13 strictly correlated electrons in a Gaussian cloud

In continuous three-dimensional space, 13 electrons have a density ρ ∝ exp(−r²). Pairs at distance d repel with w = exp(−d/5)/d. V is the least mean repulsion of any plan, a joint distribution of the 13 positions with density ρ.

Bounds on V are rounded outwards (lower ones down, upper ones up), and percentages come from the printed numbers unless stated otherwise.

A first bound uses only ∫r²ρ = 13·1.5 = 19.5. As Σ_{i<j} d² = 13Σ|r_i|² − |Σr_i|², the mean d² of the 78 pairs is at most (1/6)·19.5 = 3.25, and since w is falling and convex in d², V is at least 78 times w at that d²: V ≥ 30.1.

Upper bounds. The mean number N(r) within r is 1, 2, … at r = 0.490, 0.638, 0.753, 0.853, 0.948, 1.04, 1.14, 1.23, 1.34, 1.47, 1.62, 1.85. Cut ρ into 2600 thin shells of equal weight, deal them into 200 equally likely configurations, optimize each one's angles and rotate it at random. Placing electrons at N(r) = t, 1 + t, 2 + t, … for 0 < t < 1 gives V ≤ 38.773, the zigzag t, 2 − t, 2 + t, 4 − t, 4 + t, … gives 38.695, and annealing the deal gives 38.680 (31 s).

Lower bounds. Suppose w ≥ g = u(r) + u(r′) + Σ_{l≤L} K_l(r, r′) P_l(cos θ) at all radii and mutual angles θ, where each kernel K_l is positive semidefinite. Summed over all pairs and self-pairs, its term is a sum of squared multipole moments, which average at least those of ρ (zero for l > 0). So V ≥ 12∫ρu + ½∬ρρK₀ − ½Σ∫ρK_l(r, r). A semidefinite program finds g in 20 radial splines, and interval arithmetic checks it everywhere, lowering it slightly where needed. Gaps to the best plan are relative to its repulsion:
L | unknowns | V ≥ | gap | time | g at r = r′ = 1.1
0 | 210 | 25.239 | 35% | 6 s | 0.293
1 | 420 | 35.834 | 7.4% | 13 s | 0.469 + 0.267 cos θ
2 | 630 | 37.878 | 2.1% | 14 s | 0.526 + 0.350 cos θ + 0.117 P₂
3 | 840 | 38.587 | 0.24% | 15 s | 0.563 + 0.421 cos θ + 0.198 P₂ + 0.066 P₃
4 | 1050 | 38.626 | 0.14% | 20 s | 0.576 + 0.445 cos θ + 0.232 P₂ + 0.091 P₃ + 0.021 P₄
6 | 1470 | no gain | 0.14% | 25 s | 0.576 + 0.445 cos θ + 0.231 P₂ + 0.090 P₃ + 0.021 P₄
Terms of g under 0.0005 in size are left out.

So 38.626 ≤ V ≤ 38.680. What follows is uncertified. In the best plan, multipole fluctuations account for 3% of the unrounded gap (l = 0), 6% (l = 1), 5% (l = 2), 8% (l = 3) and 8% (l = 4). The rest is any other l, w − g on the plan's pairs, and discretization.

The bound's derivative approximates the Kantorovich potential v = δV/δρ; a trap −v would balance the repulsion. The last three columns are averages over the best plan, for an electron at r and for the count within r:
r | N(r) | ρ | v − v(2.3) | outward force | distance to nearest neighbour | count's variance
0.28 | 0.20 | 2.2 | 6.45 | 2.2 | 0.85 | 0.2
0.41 | 0.61 | 2.0 | 6.12 | 3.0 | 0.84 | 0.2
0.63 | 1.94 | 1.6 | 5.37 | 3.9 | 0.87 | 0.4
0.78 | 3.26 | 1.3 | 4.76 | 4.2 | 0.92 | 0.2
0.9 | 4.49 | 1.0 | 4.26 | 4.2 | 0.95 | 0.6
1 | 5.56 | 0.86 | 3.84 | 4.2 | 0.97 | 0.5
1.2 | 7.66 | 0.55 | 3.03 | 3.9 | 1.1 | 0.6
1.3 | 8.62 | 0.43 | 2.65 | 3.7 | 1.1 | 0.6
1.4 | 9.49 | 0.33 | 2.29 | 3.5 | 1.1 | 0.3
1.6 | 10.88 | 0.18 | 1.64 | 3.0 | 1.2 | 0.4
2 | 12.40 | 0.043 | 0.597 | 2.2 | 1.5 | 0.3
2.3 | 12.82 | 0.012 | 0 | 1.8 | 1.8 | 0.2

How closely the rounded series for g follow w at r = r′ = 1.1:
θ | w | L = 1 | L = 2 | L = 4 | L = 6
15° | 3.288 | 0.727 | 0.969 | 1.302 | 1.300
30° | 1.567 | 0.700 | 0.902 | 1.136 | 1.135
45° | 1.004 | 0.658 | 0.803 | 0.924 | 0.924
60° | 0.730 | 0.603 | 0.686 | 0.724 | 0.724
75° | 0.571 | 0.538 | 0.570 | 0.570 | 0.571
90° | 0.471 | 0.469 | 0.468 | 0.468 | 0.468
105° | 0.404 | 0.400 | 0.389 | 0.403 | 0.403
120° | 0.359 | 0.336 | 0.336 | 0.358 | 0.358
150° | 0.308 | 0.238 | 0.296 | 0.307 | 0.306
180° | 0.293 | 0.202 | 0.293 | 0.293 | 0.293

Each program's dual is a relaxed pair distribution. In any plan 13 + 2⟨Σ_{i<j} P_l(cos θ)⟩ is a mean square, but these distributions need to keep it nonnegative only for l ≤ L:
l | L = 1 | L = 2 | L = 4 | L = 6 | plan
1 | 0.3 | 0.02 | 0.05 | 0.04 | 0.03
2 | −61 | 1.6 | 1.0 | 1.0 | 1.1
3 | 31 | −51 | 2.9 | 3 | 2.9
4 | 63 | 70 | 1.9 | 1.6 | 0.9
5 | −7 | 1.6 | 20 | 22 | 24
6 | −22 | 43 | 33 | 34 | 25